Density-matrix conditions for a 10-site piece of the triangular lattice in the Hubbard model

The sites, with one orbital each, lie on a triangular grid:

   1   2   3
 4   5   6   7   8
       9      10

The 16 nearest-neighbour bonds are 1–2–3, 4–5–6–7–8, 1–4, 1–5, 2–5, 2–6, 3–6, 3–7, 5–9, 6–9, 7–10 and 8–10. The Hamiltonian is H = −t Σ hᵢⱼ + U Σ nᵢ↑nᵢ↓, where hᵢⱼ = Σσ (c†ᵢσ cⱼσ + h.c.) hops along a bond. Here t = 1 and U = 8, so energies are in units of t.

We bound E₀, the lowest energy of this finite lattice model with five electrons and any spin, by minimizing ⟨H⟩ under conditions that every two-electron density matrix obeys. The dual solutions are verified in interval arithmetic.

Bounds are rounded outwards (lower ones down, upper ones up). Gaps, gains and their percentages come from the printed numbers, and those marked ≤ are rounded up.

The one-electron levels are −3.648, −2.247, −1.196, −0.628, 0.332, 1, 1.227, 1.287, 1.776 and 2.096, so five free electrons leave an open shell, with one in the orbital at −1.196. The best determinant found gives E₀ ≤ −8.794 and a Lanczos vector of spin 1/2 over 5400 determinants gives E₀ ≤ −10.388, a correlation energy of 1.594.

Averaged over spin rotations and the symmetry (8↔10), the one- and two-electron density matrices have 1883 distinct entries, which fix ⟨H⟩ and are tied by ⟨Σnᵢ⟩ = 5 and ⟨c†c(Σnᵢ − 5)⟩ = 0. Condition D asks for ⟨A†A⟩ ≥ 0 for every combination A of products cc, which gives blocks of 55 singlet and 45 triplet pairs. Alone, it lets all 10 electron pairs take the ground state of two electrons with the one-body terms divided by 4. That energy is at least −1.6015 for a singlet and −1.4737 for a triplet, so E₀ ≥ 10×(−1.6015) = −16.0150. This puts 4.44 electrons in one orbital.

Q does the same for c†c†, and G for c†c less a constant, with 100 charge and 100 spin operators. T1 and T2 ask for ⟨A†A + AA†⟩ ≥ 0 with A made of ccc or of c†cc, in which three-electron terms cancel. Here their terms lie on at most two sites or on one of the 28 connected triples. Symmetry splits the blocks further.

conditions | largest block | seconds | E₀ ≥ | gap/correlation energy
DQ | 46 | 3.4 | −11.848 | 92%
DG | 82 | 5.3 | −10.746 | 22%
DQG | 82 | 4.8 | −10.691 | 19%
DQG + T1 | 124 | 7.7 | −10.677 | 18%
DQG + T2 terms within a bond | 96 | 6.0 | −10.685 | 19%
DQG + T2 terms on any two sites | 228 | 10 | −10.666 | 17%
DQG + T1 + T2 | 381 | 28 | −10.553 | 10%

The optima found violate the missing conditions by these lowest eigenvalues, for A with a unit vector of coefficients over distinct products of spin orbitals.

optimum | Q (singlet, triplet) | G (charge, spin) | T1 (spin ½, 3/2) | T2 (spin ½, 3/2)
D | −1.4, −1.4 | −1.3, −6.7 | −1.3, −1.2 | −4.9, −5.0
DQ | imposed | −0.086, −0.23 | −0.052, −0.022 | −0.18, −0.19
DG | −0.069, ≥ 0 | imposed | −0.038, ≥ 0 | −0.041, −0.0083
DQG | imposed | imposed | −0.0097, ≥ 0 | −0.018, −0.0076
DQG + T1 | imposed | imposed | imposed | −0.017, −0.0071

A most violated T2 operator at the DQG optimum has 3%, 55% and 42% of its weight on one, two and three sites. Of the 0.138 that T1 and T2 gain together, T1 alone brings 10% and T2 within bonds 4%. Taking one block out of DQG lowers its unrounded bound by 3.701 for D's singlets, 0.507 for G's spin block, 0.056 for G's charge block, 0.055 for Q's singlets and 0.024 for D's triplets, and by under 0.001 for Q's triplets. Some of the uncertified optimal moments compare with the symmetry-averaged trial state's as follows.

moment | DQ | DQG | all five | trial state
⟨n₁⟩ | 0.529 | 0.517 | 0.515 | 0.516
⟨n₂⟩ | 0.442 | 0.448 | 0.444 | 0.431
⟨n₃⟩ | 0.467 | 0.478 | 0.465 | 0.441
⟨n₄⟩ | 0.491 | 0.497 | 0.501 | 0.512
⟨n₅⟩ | 0.561 | 0.546 | 0.539 | 0.537
⟨n₁↑n₁↓⟩ | 0.003 | 0.010 | 0.012 | 0.014
⟨n₂↑n₂↓⟩ | 0.001 | 0.009 | 0.010 | 0.012
⟨n₃↑n₃↓⟩ | 0.001 | 0.006 | 0.008 | 0.010
⟨n₄↑n₄↓⟩ | 0.001 | 0.005 | 0.006 | 0.008
⟨n₅↑n₅↓⟩ | 0.006 | 0.020 | 0.022 | 0.024
⟨h₁₂⟩ | 0.576 | 0.573 | 0.567 | 0.542
⟨h₁₄⟩ | 0.918 | 0.882 | 0.880 | 0.898
⟨h₁₅⟩ | 0.895 | 0.800 | 0.798 | 0.806
⟨h₂₃⟩ | 0.534 | 0.556 | 0.555 | 0.515
⟨h₂₅⟩ | 0.820 | 0.765 | 0.771 | 0.793
⟨S₁·S₂⟩ | −0.057 | −0.045 | −0.039 | −0.031
⟨S₁·S₄⟩ | −0.149 | −0.082 | −0.091 | −0.097
⟨S₁·S₅⟩ | −0.181 | −0.120 | −0.113 | −0.114
⟨S₂·S₃⟩ | −0.038 | −0.033 | −0.030 | −0.025
natural occupation 2 | 1.948 | 1.804 | 1.809 | 1.798
natural occupation 3 | 0.818 | 0.825 | 0.843 | 0.952
natural occupation 4 | 0.052 | 0.164 | 0.152 | 0.095

As the electron number N varies, the first three rungs give these lower bounds.

N | best determinant | trial spin | E₀ ≤ | DQ | DG | DQG | last gap/correlation energy
2 | −6.23150 | 0 | −6.69588 | −6.69590 | −6.69590 | −6.69590 | ≤0.01%
3 | −8.009 | 1/2 | −8.645 | −8.949 | −8.691 | −8.678 | 5.2%
4 | −8.755 | 0 | −9.956 | −10.763 | −10.086 | −10.060 | 8.7%
5 | −8.794 | 1/2 | −10.388 | −11.848 | −10.746 | −10.691 | 19%
6 | −8.451 | 0 | −10.414 | −12.573 | −11.049 | −10.961 | 28%
7 | −7.843 | 1/2 | −10.142 | −12.977 | −10.978 | −10.851 | 31%